Charge transfer with three strictly correlated electrons on 6 sites of a Lieb lattice

A finite lattice model has three electrons, at most one per site. The sites are A (1,0), B (1,1), C (1,2), D (0,3), E (1,3), F (2,3):

    A
    B
    C
  D E F

The Coulomb pair energy 100/r is rounded to w = 100, 71, 50, 45, 33, 32 at squared distances r² = 1, 2, 4, 5, 9, 10. For 0 ≤ x ≤ 0.7 the mean occupations are ρ = A x, B 0.7 − x, C 1 − x, D 0.4, E 0.6, F 0.3 + x. A plan is a mixture of configurations (lists of occupied sites) with these means, and V(x) is the least mean repulsion of any plan.

The pair energies are
    B   C  D   E   F
A 100  50 32  33  32
B     100 45  50  45
C         71 100  71
D            100  50
E                100

Lower bounds. For a potential u on the sites, let c be the least of repulsion minus summed u over the 20 configurations. Averaging over a plan gives V(x) ≥ c + Σ u_i ρ_i(x), a line of slope u_A + u_F − u_B − u_C. Each u below is optimal at the stated x, and a configuration that attains c is in brackets.
1. At x = 0, u = (0, 67, 119, 43, 77, 43) has c = 183 − 196 = −13 (ACE) and Σuρ = 242.2 − 143x, so V ≥ 229.2 − 143x.
2. At x = 0.7, u = (0, 26, 78, 60, 111, 60) has c = 183 − 189 = −6 (ACE) and Σuρ = 204.8 − 44x, so V ≥ 198.8 − 44x.
3. Lines 1 and 2 cross at x ≈ 0.31, where u = (0, 67, 119, 43, 98, 64) has c = 183 − 217 = −34 (ACE) and Σuρ = 261.1 − 122x, so V ≥ 227.1 − 122x.
4. Lines 2 and 3 cross at x ≈ 0.36, where u = (0, 30, 82, 39, 94, 64) has c = 183 − 176 = 7 (ACE) and Σuρ = 194.2 − 48x, so V ≥ 201.2 − 48x.

Upper bounds. At both ends, and wherever the highest line changes, a plan attains it:
x = 0: 0.6 BCE + 0.3 CDF + 0.1 BCD costs 0.6·250 + 0.3·192 + 0.1·216 = 229.2.
Lines 1 and 3, x = 2.1/21 = 0.1: 0.5 BCE + 0.3 CDF + 0.1 ACE + 0.1 BDF costs 0.5·250 + 0.3·192 + 0.1·183 + 0.1·140 = 214.9.
Lines 3 and 4, x = 25.9/74 = 0.35: 0.35 ACE + 0.3 CDF + 0.25 BEF + 0.1 BDF costs 0.35·183 + 0.3·192 + 0.25·195 + 0.1·140 = 184.4.
Lines 4 and 2, x = 2.4/4 = 0.6: 0.5 AEF + 0.3 CDF + 0.1 ACE + 0.1 BDF costs 0.5·165 + 0.3·192 + 0.1·183 + 0.1·140 = 172.4.
x = 0.7: 0.6 AEF + 0.3 CDF + 0.1 ADF costs 0.6·165 + 0.3·192 + 0.1·114 = 168.
Mixing neighbouring plans attains it in between, so V is exact throughout. Its greatest sag below its end-to-end chord is 14.2, and relative to that the largest gap was 31% with 2 lines and 6.7% with 3.

At a kink two potentials are optimal, so their difference stops a combination of counts n from fluctuating:
x | slope | in every optimal plan
0.1 | −143 → −122 | n(EF) = 1
0.35 | −122 → −48 | 37n(AF) + 33n(DE) = 70
0.6 | −48 → −44 | 25n(D) + 21n(E) + 4n(A) = 25, and also n(AD) = 1
For any bias b between −122 and −48, V(x) − bx is least at x = 0.35.